Boundary terms in a cluster bound for the Hubbard model on the zigzag ladder at n = 3/4

Spin-½ electrons move on an infinite one-dimensional lattice. The bonds are of two types:
  α (first neighbours): j–(j+1), with t = 1
  β (second neighbours): j–(j+2), with t = 0.8
Each site has four bonds.

  H = −Σ_bonds t T_ij + Σ_sites U d_i,

with T_ij = Σ_σ (c†_iσ c_jσ + h.c.), n_i = n_i↑ + n_i↓ and d_i = n_i↑ n_i↓. Here U = 4. There are n = 3/4 electrons per site, and e is the ground-state energy per site.

Take 5 consecutive sites, numbered 1 to 5. Which equalities between the means of equivalent operators raise its lower bound on e most, once the weights of H's own terms are optimized?

Bounds are rounded outwards (lower ones down, upper ones up). Gaps and percentages come from the printed numbers.

Averaging a ground state over the lattice's symmetries keeps its energy and gives equivalent terms equal means. So if a cluster operator h has the same total coefficient, for each type of term, as one cell of H − μ Σ n_i, then e − 0.75μ = ⟨h⟩, which is at least the lowest level λ of h over all sectors of particle number and Sᶻ. Each bound has its own best μ, and a cluster's means refer to a mixture of the lowest states of h with the right density. The cluster has the bonds α 12 23 34 45, β 13 24 35. Equal weights give
  h = −0.25(T_12 + T_23 + T_34 + T_45) − (4/15)(T_13 + T_24 + T_35) + 0.8(d_1 + d_2 + d_3 + d_4 + d_5) − μ[0.2(n_1 + n_2 + n_3 + n_4 + n_5)],
and e ≥ −1.3661 at μ ≈ 0.46. The largest sector has 100 states. Some of the means that should agree are (uncertified)
  T_12 1.235, T_23 1.022;
  T_13 0.743, T_24 0.417;
  n_1 0.828, n_2 0.729, n_3 0.637.
The optimized weights, at μ = 1.05, round to
  h = −0.52(T_12 + T_45)/2 − 0.48(T_23 + T_34)/2 − 0.36(T_13 + T_35)/2 − 0.44 T_24 + 0.95(d_1 + d_5)/2 + 2.01(d_2 + d_4)/2 + 1.04 d_3 + 0.02(n_1 + n_5)/2 − 0.52(n_2 + n_4)/2 − 0.55 n_3.
With 0, 1, 2, … electrons the lowest levels are about 0.00, −1.09, −1.99, −2.093, −2.093, −2.03, −1.66, −1.10, −0.37, 0.63, 1.90. The proved minimum gives e ≥ −2.0931 + 1.05 × 0.75 = −1.3056. A separate certificate, not shown, has less rounded coefficients, and its own minimum over all particle numbers gives −1.3054.

Upper bounds come from trial states. Uncorrelated sites, filled at random so as to minimize just the on-site terms, have energy 0. A Hartree–Fock state in a tripled cell (local spins up to 0.20, hardly any net spin) gives e ≤ −1.0036. Matrix-product states of bond dimension 16, 40 and 100 give e ≤ −1.1296, −1.1396 and −1.1419. A gap is the distance from a lower bound to −1.1419, relative to the energy 1.1419 gained over the uncorrelated sites.

If operators F and G are equivalent in the lattice, a multiple of F − G may be added to h, and the best one forces ⟨F⟩ = ⟨G⟩. Below, operators are averaged over the permutations generated by (1 5)(2 4). We write S_i for the spin at i, X_ij = Σ_σ (c†_iσ c_jσ + h.c.) n_i,−σ, Y_ij = Σ_σ (c†_iσ c_jσ + h.c.)(n_i,−σ − n_j,−σ)², S_ij = ½ c†_i σ c_j + h.c. (σ being the Pauli matrices) and R_kij = c†_k↑ c†_k↓ (c_i↓ c_j↑ + c_j↓ c_i↑) + h.c. For the five types of operator whose means disagree most, among simple ones on up to three orbitals, imposing just the most violated relation gives
  X_12 − X_21, with mean 0.087: e ≥ −1.2921;
  R_123 − R_312, with mean 0.075: e ≥ −1.3011;
  S_2·S_14 − S_3·S_14, with mean 0.065: e ≥ −1.3006;
  S_1·S_23 − S_3·S_12, with mean 0.050: e ≥ −1.2970;
  Y_24 − Y_13, with mean 0.040: e ≥ −1.3040.
Each step below makes such trials and keeps the best, reoptimizing all coefficients.
step | F | G | ⟨F⟩, ⟨G⟩ before | both after | lower bound | its rise as a share of the starting gap
1 | X_12 | X_21 | 0.408, 0.321 | 0.377 | −1.2921 | 8.1%
2 | R_235 | R_124 | −0.051, −0.070 | −0.058 | −1.2912 | 0.6%
3 | Y_13 | Y_24 | 0.236, 0.219 | 0.229 | −1.2906 | 0.4%
4 | X_13 | X_31 | 0.154, 0.145 | 0.145 | −1.2903 | 0.2%
5 | R_214 | R_314 | 0.114, 0.109 | 0.113 | −1.2901 | 0.1%
6 | n_3 T_24 | n_2 T_13 | 0.178, 0.173 | 0.173 | −1.2898 | 0.2%
7 | R_134 | R_245 | −0.034, −0.041 | −0.039 | −1.2897 | 0.1%
8 | n_1 S_2·S_4 | n_2 S_3·S_5 | −0.032, −0.037 | −0.035 | −1.2896 | 0.1%
9 | S_2·S_14 | S_3·S_14 | −0.118, −0.125 | −0.123 | −1.2893 | 0.2%
10 | Y_23 | Y_12 | 0.698, 0.688 | 0.695 | −1.2886 | 0.4%
11 | n_1 T_34 | n_2 T_45 | 0.884, 0.880 | 0.883 | −1.2885 | 0.1%

Optimizing the weights of H's terms imposes 6 relations and gives −1.3054. Whole families, with P_ij = c†_i↑ c†_i↓ c_j↓ c_j↑ + h.c., add to that:
family | more relations | lower bound | share of that gap closed
+ X_ij | 6 | −1.2910 | 8.8%
+ R_kij | 6 | −1.2931 | 7.5%
+ S_k·S_ij | 6 | −1.2931 | 7.5%
+ n_i d_j | 6 | −1.2933 | 7.4%
+ n_k S_i·S_j | 6 | −1.2997 | 3.5%
+ n_k T_ij | 6 | −1.3004 | 3.1%
+ d_k T_ij | 6 | −1.3008 | 2.8%
+ d_k S_i·S_j | 6 | −1.3024 | 1.8%
+ Y_ij | 2 | −1.3040 | 0.9%
+ n_i n_j | 2 | −1.3040 | 0.9%
+ S_i·S_j | 2 | −1.3042 | 0.7%
+ n_k n_i n_j | 2 | −1.3043 | 0.7%
+ P_ij | 2 | −1.3045 | 0.6%
+ d_i d_j | 2 | −1.3053 | 0.1%
+ the families on up to two orbitals together | 22 | −1.2890 | 10%
+ the families on up to three orbitals together | 60 | −1.2868 | 11%
The first eight families' largest mismatches at the optimized weights are X_12 0.408 against X_21 0.321; R_123 0.197 against R_312 0.122; S_2·S_14 −0.073 against S_3·S_14 −0.138; n_1 d_2 0.026 against n_2 d_1 0.010; n_1 S_2·S_3 −0.081 against n_3 S_1·S_2 −0.120; n_1 T_34 0.883 against n_2 T_45 0.847; d_3 T_12 0.043 against d_2 T_34 0.034; d_1 S_2·S_3 −0.003 against d_3 S_1·S_2 −0.006.
The last row took 3 s from a warm start, and the eleven chosen relations reach 91% of its gain over their starting point.

The gap 0.1449 of the best bound splits among the terms of H by the difference of their uncertified means:
term | coefficient per site | mean in the bound | in the best trial state | part of the gap
d_i | 4 | 0.0713 | 0.0638 | −0.0300
T_ij on α bonds | −1 | 1.1321 | 1.0378 | 0.0943
T_ij on β bonds | −0.8 | 0.5498 | 0.4492 | 0.0805
These approximate parts add up to 0.1448.

Result: −1.2868 ≤ e ≤ −1.1419, a gap of 13%. The lower bound comes from adding the families on up to three orbitals together, by a separate certificate that is not shown. The best mean-field energy found, −1.0036, is too high by 0.1383 to 0.2832.